Replacing the long-range repulsion in a C₁₁H₁₁ radical with one square by a short-range lower bound

The molecule is C₁₁H₁₁, with the SMILES [CH2]C1=CC(C=CC=CC=C)=C1. Its 11 carbons, numbered in that order, have one π orbital each, and the 11 bonds are 1–2–…–10, 2–11 and 4–11. The Hamiltonian is H = −t Σ hᵢⱼ + U Σ nᵢ↑nᵢ↓ + Σ Vᵢⱼ(nᵢ − 1)(nⱼ − 1), where hᵢⱼ = Σσ (c†ᵢσ cⱼσ + h.c.) hops along a bond. Here t = 2.4 eV and U = 11.13 eV. The geometry is idealized as flat, with bonds of 1.4 Å, regular rings, radial bonds from the rings and 120° angles in the chains; 11–4–5–6, 4–5–6–7, 5–6–7–8, 6–7–8–9 and 7–8–9–10 are trans. The last sum has each pair of atoms once. At r Å apart, Vᵢⱼ is the Mataga–Nishimoto form U/(1 + Ur/14.4) rounded to 0.01 eV, which at the shortest distances gives 5.35 eV at 1.40 Å, 4.40 eV at 1.98 Å and 3.87 eV at 2.425 Å.

E₀ is the lowest energy of this finite Pariser–Parr–Pople model with 11 π electrons. How much of the repulsion can a short-range model keep, while staying below it as an operator?

Bounds are rounded outwards (lower ones down, upper ones up), and the uniform repulsion W is rounded down. Errors come from the printed numbers.

Up to one-body terms the repulsion is ½Σᵢⱼ Vᵢⱼnᵢnⱼ, with Vᵢᵢ = U. Some of its rows are:
atom 1: 11.13, 5.35, 3.71, 3.08, 2.37, 2.09, 1.74, 1.56, 1.36, 1.24, 3.71
atom 2: 5.35, 11.13, 5.35, 4.40, 3.08, 2.59, 2.09, 1.82, 1.56, 1.39, 5.35
atom 3: 3.71, 5.35, 11.13, 5.35, 3.71, 3.28, 2.49, 2.16, 1.79, 1.59, 4.40
atom 4: 3.08, 4.40, 5.35, 11.13, 5.35, 3.87, 2.88, 2.34, 1.95, 1.68, 5.35
atom 5: 2.37, 3.08, 3.71, 5.35, 11.13, 5.35, 3.87, 2.88, 2.34, 1.95, 3.71
atom 6: 2.09, 2.59, 3.28, 3.87, 5.35, 11.13, 5.35, 3.87, 2.88, 2.34, 2.83

Put xᵢ = nᵢ − 1, so that Σxᵢ = 0; all eigenvalues below are on such neutral vectors. If V − W is positive semidefinite on them, dropping ½x·(V − W)x can only lower the energy. This is Onsager's argument, and it leaves the repulsion W and a one-body potential. The simpler model's ground state, tried in the full H, also gives an upper bound. A uniform on-site W can be as large as V's least eigenvalue, 4.626 eV, whose charge pattern is (0.12, −0.47, 0.41, −0.57, 0.31, −0.19, 0.05, −0.02, −0.0009, −0.02, 0.38). With W = 4.62 eV, the dropped term's mean in H's numerical ground state is spread over V's eigenvectors as follows.

eigenvalue v | ⟨x²⟩ along it | ½(v − 4.62)⟨x²⟩
4.626 | 0.4726 | 0.001
4.989 | 0.5081 | 0.094
5.080 | 0.4577 | 0.105
5.388 | 0.4067 | 0.156
6.056 | 0.3821 | 0.274
6.750 | 0.2492 | 0.265
7.273 | 0.2167 | 0.287
8.730 | 0.1618 | 0.332
11.920 | 0.0933 | 0.341
18.965 | 0.0280 | 0.201

A small semidefinite program then chooses, for each of three ranges, a W that is positive semidefinite on neutral vectors and makes that mean nearly least, and V − W ⪰ 0 is checked exactly after rounding. The table has each entry where some W isn't 0.

atom or pair | V | W on-site | W up to one bond | W up to two bonds
1 | 11.13 | 7.38 | 7.18 | 9.08
2 | 11.13 | 3.51 | 5.29 | 7.92
3 | 11.13 | 5.68 | 6.61 | 6.31
4 | 11.13 | 3.28 | 6.10 | 6.17
5 | 11.13 | 5.77 | 5.48 | 7.32
6 | 11.13 | 4.20 | 5.98 | 7.29
7 | 11.13 | 5.34 | 6.31 | 6.90
8 | 11.13 | 4.84 | 5.10 | 7.27
9 | 11.13 | 4.49 | 6.72 | 7.99
10 | 11.13 | 6.37 | 8.32 | 8.75
11 | 11.13 | 6.20 | 6.32 | 7.58
1–2 | 5.35 | 0 | 0.77 | 2.84
2–3 | 5.35 | 0 | 0.48 | 1.45
2–11 | 5.35 | 0 | 0.41 | 2.01
3–4 | 5.35 | 0 | 0.88 | 0.59
4–5 | 5.35 | 0 | 0.72 | 1.28
4–11 | 5.35 | 0 | 0.84 | 1.20
5–6 | 5.35 | 0 | 0.43 | 1.75
6–7 | 5.35 | 0 | 0.97 | 1.57
7–8 | 5.35 | 0 | 0.44 | 1.43
8–9 | 5.35 | 0 | 0.41 | 1.94
9–10 | 5.35 | 0 | 1.91 | 2.69
1–3 | 3.71 | 0 | 0 | 0.58
1–11 | 3.71 | 0 | 0 | 1.06
2–4 | 4.40 | 0 | 0 | 0.52
3–5 | 3.71 | 0 | 0 | −0.13
3–11 | 4.40 | 0 | 0 | 0.32
4–6 | 3.87 | 0 | 0 | 0.31
5–7 | 3.87 | 0 | 0 | 0.56
5–11 | 3.71 | 0 | 0 | 0.41
6–8 | 3.87 | 0 | 0 | 0.46
7–9 | 3.87 | 0 | 0 | 0.43
8–10 | 3.87 | 0 | 0 | 0.97

Each interacting model's energy is certified by Barta's inequality in Lieb's cone of spin-reflection-positive states, in about 1.3 s. The best determinant found gives −17.011 eV, which is 1.936 eV above the last row's upper bound. Errors are measured from that bound, as shares of this correlation energy.

W | largest eigenvalue of V − W | dropped term's mean in H's state | Σ⟨nᵢ↑nᵢ↓⟩ in the simpler model | E₀ ≥ | E₀ ≤ | lower bound's error
none (Hartree) | 18.97 | 8.933 | 2.62 | −31.478 | −15.053 | 647%
uniform on-site | 14.35 | 2.056 | 1.78 | −21.318 | −18.546 | 122%
on-site | 13.91 | 1.448 | 1.68 | −20.605 | −18.672 | 86%
up to one bond | 11.22 | 0.749 | 1.59 | −19.768 | −18.856 | 42%
up to two bonds | 7.30 | 0.285 | 1.53 | −19.246 | −18.931 | 15%
all of V | 0.00 | 0.000 | 1.49 | −18.948 | −18.947 | –

Cutting V off in the fluctuations x, while keeping the one-body potential, isn't safe. Taking U alone or U and the bonds' Vᵢⱼ as W leaves least eigenvalues of −6.50 and −7.54 eV in V − W, and gives energies of about −13.079 and −18.853 eV, both above E₀.